An off-centre donor in a parabolic well and a parallel magnetic field

The confinement has ω_x = 0.5, and B = 0.5 lies along z. In effective atomic units and without spin, H = ½(p + A)² + 0.125(x − 1)² − 1/r, with A = (0, ½x, 0). Enclose E, the lowest level with odd parity under z → −z, in the 3D continuum.

Bounds, including intermediate ones, are rounded outwards (lower ones down, upper ones up). Gaps and percentages come from the printed numbers.

Expanded, H = H₀ − 1/r with H₀ = ½p² + 0.25x² − 0.25x + ½x p_y + 0.125. Its normal modes have Ω⁴ − 0.5Ω² = 0, or Ω = 0 and 0.7071, and motion along z is free. So its spectrum in the sector starts at E₀ ≈ 0.3536.

By the diamagnetic inequality in the half-space z > 0, 0.315(p + A)² − 1/r ≥ −0.125/0.63. The rest of H is at least 0.1779, so E ≥ −0.0206. Giving 0.16p² to the attraction puts its level n = 2 at −0.125/0.32. Then H₀ − 0.16p² has Ω⁴ − 0.34Ω² = 0, or Ω = 0 and 0.5831; and a classical minimum of −1/9, so it's at least 0.1804. Together, E ≥ −0.2103. From above, the trial function r e^(−λr) with nℓ, m = 2p, 0 has ⟨H⟩ = 0.5λ² − 0.5λ + 0.125 + 0.375/λ², and λ = 1.1 gives E ≤ 0.4900.

To prove E ≥ ε, show that H − ε has no negative eigenvalue. For a share t of the kinetic energy, write H − ε = [t(p² + λ²)/2 − 1/r] + W. The bracket is diagonal in the Sturmians, which are Coulomb functions with the common exponent λ and ⟨1/r⟩ = 1. Its entries are tλn − 1, with n = radial nodes + ℓ + 1, so only the first few are negative. If W ≥ 0, then W ≥ WP(PWP)⁻¹PW for any projector P (Aronszajn), and with P on a few Sturmians that leaves a finite matrix. For one function φ, with w = ⟨s, Wφ⟩ on each Sturmian s, the determinant changes sign, so that one negative eigenvalue is lifted, if ⟨φ, Wφ⟩ + Σw²/(tλn − 1) < 0. Sturmians left out of a table have w = 0.

Take t = 0.24, λ = 1.5 and ε = −0.02. Then H₀ − 0.12p² has Ω⁴ − 0.38Ω² = 0, or Ω = 0 and 0.61644; and a classical minimum of −3/52, so it's at least 0.25052. That is at least ε + tλ²/2 = 0.25, so W ≥ 0. For the single Sturmian φ with nℓ, m = 2p, 0,
  Wφ = [2.28/r − 0.98 + 0.25x² − 0.25x + ½x p_y]φ.
The table has each operator's element between s and φ at λ = 1. By scaling, w is their sum with the weights −0.98/1.5 ≈ −0.65333, 0.25/1.5³ ≈ 0.074074, −0.25/1.5² ≈ −0.11111 and 0.5/1.5 ≈ 0.33333, plus 2.28 for s = φ.
s (nℓ, m) | overlap | x² | x | x p_y | w | tλn − 1 | w²/(tλn − 1)
2p, 0 | 2 | 3 | 0 | 0 | 1.196 | −0.28 | −5.109
3p, 0 | −1 | −9/2 | 0 | 0 | 0.3200 | 0.08 | 1.280
3d, 1 | 0 | 0 | −3√2/2 | 0 | 0.2357 | 0.08 | 0.6944
3d, −1 | 0 | 0 | 3√2/2 | 0 | −0.2357 | 0.08 | 0.6944
4p, 0 | 0 | 9√10/10 | 0 | 0 | 0.2108 | 0.44 | 0.1010
4d, 1 | 0 | 0 | √3/2 | 0 | −0.09622 | 0.44 | 0.02104
4d, −1 | 0 | 0 | −√3/2 | 0 | 0.09622 | 0.44 | 0.02104
4f, 2 | 0 | 2√3 | 0 | √3/2 | 0.5453 | 0.44 | 0.6758
4f, 0 | 0 | −6√10/5 | 0 | 0 | −0.2811 | 0.44 | 0.1796
4f, −2 | 0 | 2√3 | 0 | −√3/2 | −0.03207 | 0.44 | 0.0023
5p, 0 | 0 | −3√5/10 | 0 | 0 | −0.04969 | 0.8 | 0.0031
5f, 2 | 0 | −√6/2 | 0 | 0 | −0.09072 | 0.8 | 0.010
5f, 0 | 0 | 3√5/5 | 0 | 0 | 0.09938 | 0.8 | 0.01235
5f, −2 | 0 | −√6/2 | 0 | 0 | −0.09072 | 0.8 | 0.010
The last column and ⟨φ, Wφ⟩ = 1.196 add up to −0.21 < 0. That lifts the bracket's only negative entry, so E ≥ −0.02.

Now P takes all Sturmians with n ≤ N. The upper bound is Rayleigh–Ritz's in the same shells, with its own λ, and both are checked in interval arithmetic.
N | functions | λ | t | lower | upper | gap/binding | seconds, given λ
2 | 1 | 1.4 | 0.26 | −0.02 | 0.49 | 2.7 | 0.04
3 | 4 | 1.6 | 0.2 | 0.01 | 0.39 | 2.0 | 0.03
4 | 10 | 1.6 | 0.18 | 0.05 | 0.28 | 1.2 | 0.04
6 | 35 | 1.6 | 0.15 | 0.107 | 0.205 | 0.52 | 0.04
8 | 84 | 1.6 | 0.134 | 0.132 | 0.181 | 0.26 | 0.1
11 | 220 | 1.6 | 0.12 | 0.149 | 0.1698 | 0.11 | 0.4
15 | 560 | 2 | 0.082 | 0.1622 | 0.1664 | 0.022 | 3
With E₀ ≈ 0.35355, the binding energy obeys 0.1871 ≤ E₀ − E ≤ 0.1914, and relative gaps use its lower end. The earlier lower bounds fall short of the best upper one by 99.9% (diamagnetic inequality), 201% (shared kinetic energy) and 99.6% (one-function projection).

Keeping only the lowest angular momenta, at N = 11 and the same λ, with t searched afresh:
max ℓ | its weight in ψ at N = 15 (uncertified) | lower | upper
1 | 0.4711 | −0.02 | 0.46
2 | 0.2410 | 0.01 | 0.36
3 | 0.1576 | 0.072 | 0.253
4 | 0.0639 | 0.089 | 0.223
5 | 0.0360 | 0.113 | 0.197

The best Ritz function's moments (uncertified), with the first trial's in brackets, are ⟨1/r⟩ ≈ 0.328 (0.550), ⟨x²⟩ ≈ 1.52 (1.24), ⟨y²⟩ ≈ 2.85 (1.24), ⟨z²⟩ ≈ 11.6 (3.72), ⟨x⟩ ≈ 0.864 (0) and ⟨L_z⟩ ≈ −0.165 (0).

Other levels, bounded the same way:
sector | level | lower | upper | level − E ≥ | ≤
even in z | 1 | −0.28720 | −0.28717 | −0.45360 | −0.44937

Varying B:
B | E₀ | binding at least | at most
0.175 | 0.2649 | 0.1715 | 0.1742
0.35 | 0.3052 | 0.1788 | 0.1841
0.5 | 0.3536 | 0.1871 | 0.1914